Anticommutation bounds for the Kitaev–Ising model on a 12-site fragment of the simple cubic lattice

With Pauli matrices X, Y, Z on 12 sites, H is the sum of
ZᵢZⱼ + 3XᵢXⱼ on i–j = 3–10, 5–7, 8–9
ZᵢZⱼ + 3YᵢYⱼ on i–j = 1–5, 2–7, 3–4, 6–9, 8–11, 10–12
4ZᵢZⱼ on i–j = 1–2, 4–12, 7–8, 9–10
Bound its lowest eigenvalue E₀.

Bounds, including those on the stars' eigenvalues, are rounded outwards (lower ones down, upper ones up). Percentages come from the printed bounds.

The 22 terms alone give E₀ ≥ −9×1 − 9×3 − 4×4 = −52. If strings P anticommute in pairs, (Σ cP)² = Σ c². Split H into such groups, and add up their minima:
  3X₃X₁₀ + 3Y₁₀Y₁₂ + 4Z₉Z₁₀ ≥ −√34
  3X₅X₇ + 3Y₁Y₅ ≥ −√18
  Z₈Z₉ + 3Y₆Y₉ ≥ −√10
  3X₈X₉ + 3Y₈Y₁₁ + 4Z₇Z₈ ≥ −√34
  3Y₂Y₇ + 4Z₁Z₂ ≥ −5
  3Y₃Y₄ + 4Z₄Z₁₂ ≥ −5
  the 8 terms left, one by one, ≥ −8
So E₀ ≥ −8×1 − 2×√34 − √18 − √10 − 2×5 ≥ −37.067.

Halving some terms between two groups does better:
  Z₃Z₁₀ + 1.5Y₁₀Y₁₂ ≥ −√3.25
  1.5X₃X₁₀ + Z₃Z₄ ≥ −√3.25
  1.5X₃X₁₀ + 1.5Y₁₀Y₁₂ + 2Z₉Z₁₀ ≥ −√8.5
  Z₅Z₇ + 1.5Y₂Y₇ ≥ −√3.25
  1.5X₅X₇ + Z₂Z₇ ≥ −√3.25
  1.5X₅X₇ + 1.5Y₂Y₇ + 2Z₇Z₈ ≥ −√8.5
  Z₈Z₉ + 1.5Y₆Y₉ ≥ −√3.25
  1.5X₈X₉ + 1.5Y₆Y₉ + 2Z₉Z₁₀ ≥ −√8.5
  1.5X₈X₉ + 3Y₈Y₁₁ + 2Z₇Z₈ ≥ −√15.25
  3Y₁Y₅ + 4Z₁Z₂ ≥ −5
  3Y₃Y₄ + 4Z₄Z₁₂ ≥ −5
  the 4 terms left, one by one, ≥ −4
So E₀ ≥ −5×√3.25 − 3×√8.5 − √15.25 − 4×1 − 2×5 ≥ −35.666.

Or split H into stars, each with half of each of one site's bonds. Their lowest eigenvalues are at least −3.001 for {1,2,4,12}, −2.68 for {3,5}, −2 for {6,11} and −3.779 for {7,8,9,10}, so E₀ ≥ −36.48.

From above, take a stabilizer state with Z₃Z₁₀ = Z₅Z₇ = Z₈Z₉ = Z₁Z₅ = Z₂Z₇ = Z₃Z₄ = Z₆Z₉ = Z₈Z₁₁ = Z₁₀Z₁₂ = Z₇Z₈ = Z₉Z₁₀ = −1. Then Z₁Z₂ = Z₅Z₇·Z₁Z₅·Z₂Z₇ = −1 and Z₄Z₁₂ = Z₃Z₁₀·Z₃Z₄·Z₁₀Z₁₂ = −1. The other 9 terms average 0, as each anticommutes with one of these (X₃X₁₀ with Z₃Z₄, X₅X₇ with Z₁Z₅, X₈X₉ with Z₆Z₉, Y₁Y₅ with Z₅Z₇, Y₂Y₇ with Z₅Z₇, Y₃Y₄ with Z₃Z₁₀, Y₆Y₉ with Z₈Z₉, Y₈Y₁₁ with Z₈Z₉, …). So E₀ ≤ −4×4 − 9×1 = −25.

A Lanczos vector on 4096 states certifies E₀ ≤ −32.62303. Relative to that upper bound, the groups are 9.3% off, the stars 12% and the stabilizer state 23%. A moment bound minimizes ⟨H⟩ requiring only ⟨O†O⟩ ≥ 0, for O in the span of 1 and:
  the 36 single Paulis (56 moments after symmetry): no gain over −52
  the 22 terms, knowing only which anticommute (Lovász): E₀ ≥ −34.509, 5.8% off
  the terms, with their true products (115 moments): E₀ ≥ −34.509, 5.8% off
  + all strings on a site or bond (398 moments, 0.2 s): E₀ ≥ −32.956, 1.0% off
  + products of touching terms (739 moments, 0.5 s): E₀ ≥ −32.702, 0.24% off
  + products of any two terms (2747 moments, 18 s): E₀ ≥ −32.6304, 0.023% off

Uncertified means of each type of term:
term | Lovász | last relaxation | a ground state
ZZ on 3–10, 5–7, 8–9 | −0.752 | −0.607 | −0.603
XX | −0.461 | −0.419 | −0.419
ZZ on 1–5, 2–7, 3–4, … | −0.882 | −0.842 | −0.842
YY | −0.654 | −0.644 | −0.646
ZZ on 1–2, 4–12, 7–8, … | −0.690 | −0.649 | −0.648